The electric field gradient at O11 in 5,6-dihydroxyindole from density matrices under an energy cap

5,6-Dihydroxyindole, C₈H₇NO₂, has the SMILES Oc1cc2cc[nH]c2cc1O, whose order numbers its heavy atoms. It is held planar, with these (y, z) in Å: O1 (1.23, −2.90), C2 (0.65, −1.64), C3 (1.36, −0.45), C4 (0.65, 0.76), C5 (1.02, 2.15), C6 (−0.14, 2.88), N7 (−1.22, 2.02), C8 (−0.77, 0.72), C9 (−1.49, −0.48), C10 (−0.77, −1.66), O11 (−1.42, −2.87), H on O1 (2.20, −2.81), H on O11 (−0.73, −3.56). The other hydrogens lie on the outer bisectors, with C–H = 1.09 Å and N–H = 1.01 Å. Ĥ is the Coulomb Hamiltonian of 8 of its 14 valence π electrons (70 electrons in all are frozen) in 8 orbitals: π₄² π₅² π₆² π₇² of Hartree–Fock (RHF) in 6-31G, and the 4 virtual π combinations closest to the STO-3G space. Its rounded integrals define a finite-basis problem, not the continuum one. Energies are in mEh, with totals counted from E(RHF) = −510.976 Eh. The Fock levels are π₄ −441 (21% on C3), π₅ −383 (26% on C5), π₆ −296 (20% on C2), π₇ −274 (21% on C6), π₈ 200 (25% on C3), π₉ 249, π₁₀ 332 (33% on C5) and π₁₁ 467 (22% on C4). Percentages are uncertified weights of orbitals on atoms and, below, of vectors in excitations i → a of the RHF determinant (only the largest are listed).

ψ is the lowest of 1764 ¹A′ states (in Cs), and A is the electric field gradient at O11, Σq(3x² − r²)/r⁵ over all other charges q, about that nucleus (in a.u.). Operators are projected on these states. Enclose ⟨A⟩ in ψ by semidefinite programs over the 1108 elements of the one- and two-electron density matrices, given the electron number N, the spin S and an upper bound U on the energy. Bounds are rounded outwards. Widths are taken from the printed bounds; other table entries, intermediate steps and diagnostics use unrounded values.

The one-electron matrix of A has the rounded eigenvalues −1.183, 0.001 (×2), 0.002, 0.003 (×2), 0.008, 0.01, and the nuclei and frozen electrons add −0.040. Filling the unrounded ones from either end with 4 pairs gives A₋ = −2.4 ≤ A ≤ A₊ = 0.01. Shell by shell, RHF gives −0.0403 (nuclei and frozen electrons) − 2×0.3504 (π₄) − 2×0.2348 (π₅) + 2×0.0026 (π₆) − 2×0.2949 (π₇) ≈ −1.795. Every state has ⟨O†O⟩ ≥ 0 for O ~ aa (D), a†a† (Q) and a†a (G), and ⟨O†O + OO†⟩ ≥ 0 for aaa (T1). For O ~ a†a that keep its spin and spatial symmetry, the eigenstate ψ also obeys 28 Brillouin equations ⟨[Ĥ, O]⟩ = 0 (B) and, being the lowest, stability, ⟨[O†, [Ĥ, O]]⟩ ≥ 0 (St). So ⟨A⟩ lies between the extremes of A over all density matrices that pass these tests and have ⟨Ĥ⟩ ≤ U; no gap is needed. With U = −70.87, from full CI, verified dual solutions give these intervals, whose widths are in units of 0.0161, the distance from RHF's −1.7953 to the uncertified true −1.7792:
conditions | largest block | seconds | energy ≥ | ⟨A⟩ | width
D and occupations ≤ 2 | 36 | 1.7 | −1703 | [−2.40, 0.01] | 150
DQ | 36 | 1.7 | −631 | [−2.31, −0.46] | 110
DQG | 64 | 3.3 | −87 | [−2.01, −1.50] | 32
DQG + B | 64 | 3.1 | −87 | [−1.84, −1.67] | 11
DQG + T1 | 168 | 9.1 | −75.2 | [−1.91, −1.64] | 17
DQG + T1 + B | 168 | 9.4 | −75.2 | [−1.808, −1.738] | 4.3

B removes 67% of the DQG width. It cannot raise the energy bound, since the relaxed set is closed under orbital rotations. T1 takes the distance from that bound to U from 16.13 to 4.33, for which a square-root law predicts a width of 0.51×√(4.33/16.13) ≈ 0.26; it is 0.27. Keeping occupations between 0 and 2, DQG + B gives [−1.86, −1.63] without D, [−1.85, −1.65] without Q and [−2.02, −0.51] without G.

On states of this N and S, with the squares O†O sorted by O's spin, the DQG certificates read, with rounded multipliers, A + 2.01 ⪰ 0.00660(U − Ĥ) + squares, whose mean in ψ includes 33% from singlet G, 25% from triplet G and 22% from singlet Q; and −1.50 − A ⪰ 0.00871(U − Ĥ) + squares, whose mean in ψ includes 34% from singlet G, 28% from singlet D and 23% from triplet G. DQG's extreme one-electron density matrices (uncertified) differ most in:
element | of A | at the minimum | in ψ | at the maximum
π₇–π₈ | 0.173 | −0.095 | 0.009 | 0.090
π₇–π₉ | 0.161 | −0.089 | −0.008 | 0.093
π₄–π₈ | 0.19 | −0.088 | −0.001 | 0.088
π₄–π₉ | 0.177 | −0.086 | 0.001 | 0.082
The minimum has |⟨[Ĥ, O]⟩| = 89 for the rotation of π₄ into π₈, and a violated doublet T1 condition, led by a(π₆) a(π₆) a(π₁₀). The maximum has |⟨[Ĥ, O]⟩| = 93 for the rotation of π₄ into π₈, and a violated doublet T1 condition, led by a(π₆) a(π₆) a(π₁₀).

Looser caps give these intervals, beside the extremes over genuine states under the same cap:
cap U | all ¹A′ states (uncertified) | DQG | DQG + B | DQG + B + St
none | – | [−2.40, 0.01] | [−2.38, −0.01] | [−2.23, −0.47]
0 (RHF) | [−2.22, −1.19] | [−2.25, −1.11] | [−1.93, −1.47] | [−1.93, −1.47]
−66.1 (CISD) | [−1.91, −1.64] | [−2.04, −1.46] | [−1.85, −1.66] | [−1.85, −1.66]
−70.87 (full CI) | [−1.784, −1.774] | [−2.01, −1.50] | [−1.84, −1.67] | [−1.84, −1.67]

Under the RHF and CISD caps, DQG + B gives a narrower interval than perfect knowledge of which density matrices belong to states would. With no cap, B and St leave 73% of DQG's interval, and B alone 98%. Every interval contains the RHF value, −1.7953, so the direction of the correlation shift is not decided. ⟨A⟩ is negative, as DQ is the first to prove.